Temple and Schur bounds for V₄ as a triangle with a dangling site

Sites 1, 2, 4 are V³⁺ (s = 1); site 3 is V⁴⁺ (s = 1/2). H = Σ J Sᵢ·Sⱼ over 4 bonds (model values, cm⁻¹):
J = 25 on 3–4
J = 22 on 1–3
J = 20 on 1–2
J = 15 on 2–3
Bound E(S), the lowest energy of total spin S, and find the ground state's spin.

Bounds are rounded outwards (lower ones down, upper ones up), and the squared elements w and the terms of Schur's sum are rounded up. Errors and differences come from the printed numbers.

With S(…) summing spins, H is H₀ = 20 S₁·S₂ + 22 S(1,2,4)·S₃ plus V = −7 S₂·S₃ + 3 S₃·S₄. If S(1,2) and S(1,2,4) have spins a and b, H₀ has Kambe's levels ε = 10 a(a+1) − 11 b(b+1) + 11 S(S+1) − 48.25. Piece by piece,
  −7 S₂·S₃ ≥ −7×1×(1/2) = −3.5
  3 S₃·S₄ ≥ −3×(1/2)×(1 + 1) = −3
So V ≥ −3.5 − 3 = −6.5.

By Weyl, a sector's nth level is at least its nth ε − 6.5; ρ is this bound for n = 2. Its first Kambe state has ⟨H⟩ = η ≥ E, where each bond of V adds J × projection factors × the dot product of the groups it joins. V's squared elements w to other states follow from 6j symbols, and only nonzero ones are listed. Temple gives E ≥ η − Σw/(ρ − η) if η < ρ. The Schur complement gives E ≥ L if L < ρ and Σ w/(ε − 6.5 − L) ≤ η − L.

S = 1/2, 4 multiplets: (a, b) = (0, 1) at ε = −62, (1, 1) at −42, (1, 0) at −20, (2, 1) at −2.
  η = −62 + 0 + 3×(−1) = −65, and ρ = −48.5.
  To (1, 1) at −42: w = 7²×1/3 < 16.34
  To (1, 0) at −20: w = 7²×1/6 < 8.167
  Temple: E ≥ −65 − 24.507/16.5 ≥ −66.486.
  Schur: L = −66.133 works, as 16.34/17.633 + 8.167/39.633 ≤ 0.9267 + 0.2061 = 1.1328 ≤ 1.133.

S = 3/2, 5 multiplets: (a, b) = (1, 2) at ε = −53, (0, 1) at −29, (2, 2) at −13, (1, 1) at −9, …
  η = −53 − 7×(1/4)×(−3/2) + 3×(1/2)×(−3/2) = −52.625, and ρ = −35.5.
  To (0, 1) at −29: w = 7²×5/12 < 20.42
  To (2, 2) at −13: w = 7²×3/64 < 2.297
  To (1, 1) at −9: w = (−7 − 2×3)²×5/64 < 13.21
  To (2, 1) at 31: w = 7²×1/192 < 0.2553
  Temple: E ≥ −52.625 − 36.1823/17.125 ≥ −54.738.
  Schur: L = −54.133 works, as 20.42/18.633 + 2.297/34.633 + 13.21/38.633 + 0.2553/78.633 ≤ 1.096 + 0.0664 + 0.342 + 0.0033 = 1.5077 ≤ 1.508.

Diagonalization certifies −65.77722 ≤ E(1/2) ≤ −65.77721. Errors from that upper end, relative to η − E ≈ −65 + 65.77721 = 0.77721, with Schur and Ritz keeping the lowest Kambe states exactly:
  Weyl: ≥ −68.5 (350%)
  Temple: ≥ −66.486 (91%)
  1 state: ≥ −66.133 (46%), ≤ −65 (100%)
  2 states: ≥ −65.795 (2.3%), ≤ −65.682 (12%)
  3 states: ≥ −65.77737 (0.021%), ≤ −65.77659 (0.080%)
Second-order perturbation theory, −65 − 16.34/20 − 8.167/42 ≈ −66.011, is too low by 30% of η − E.

For other spins Weyl gives E(5/2) ≥ −30.5 from (2, 3), E(7/2) ≥ 46.5 from (2, 3). So S = 1/2 is lowest, by between −54.133 + 65.77721 = 11.64421 and −52.625 + 65.77722 = 13.15222 cm⁻¹.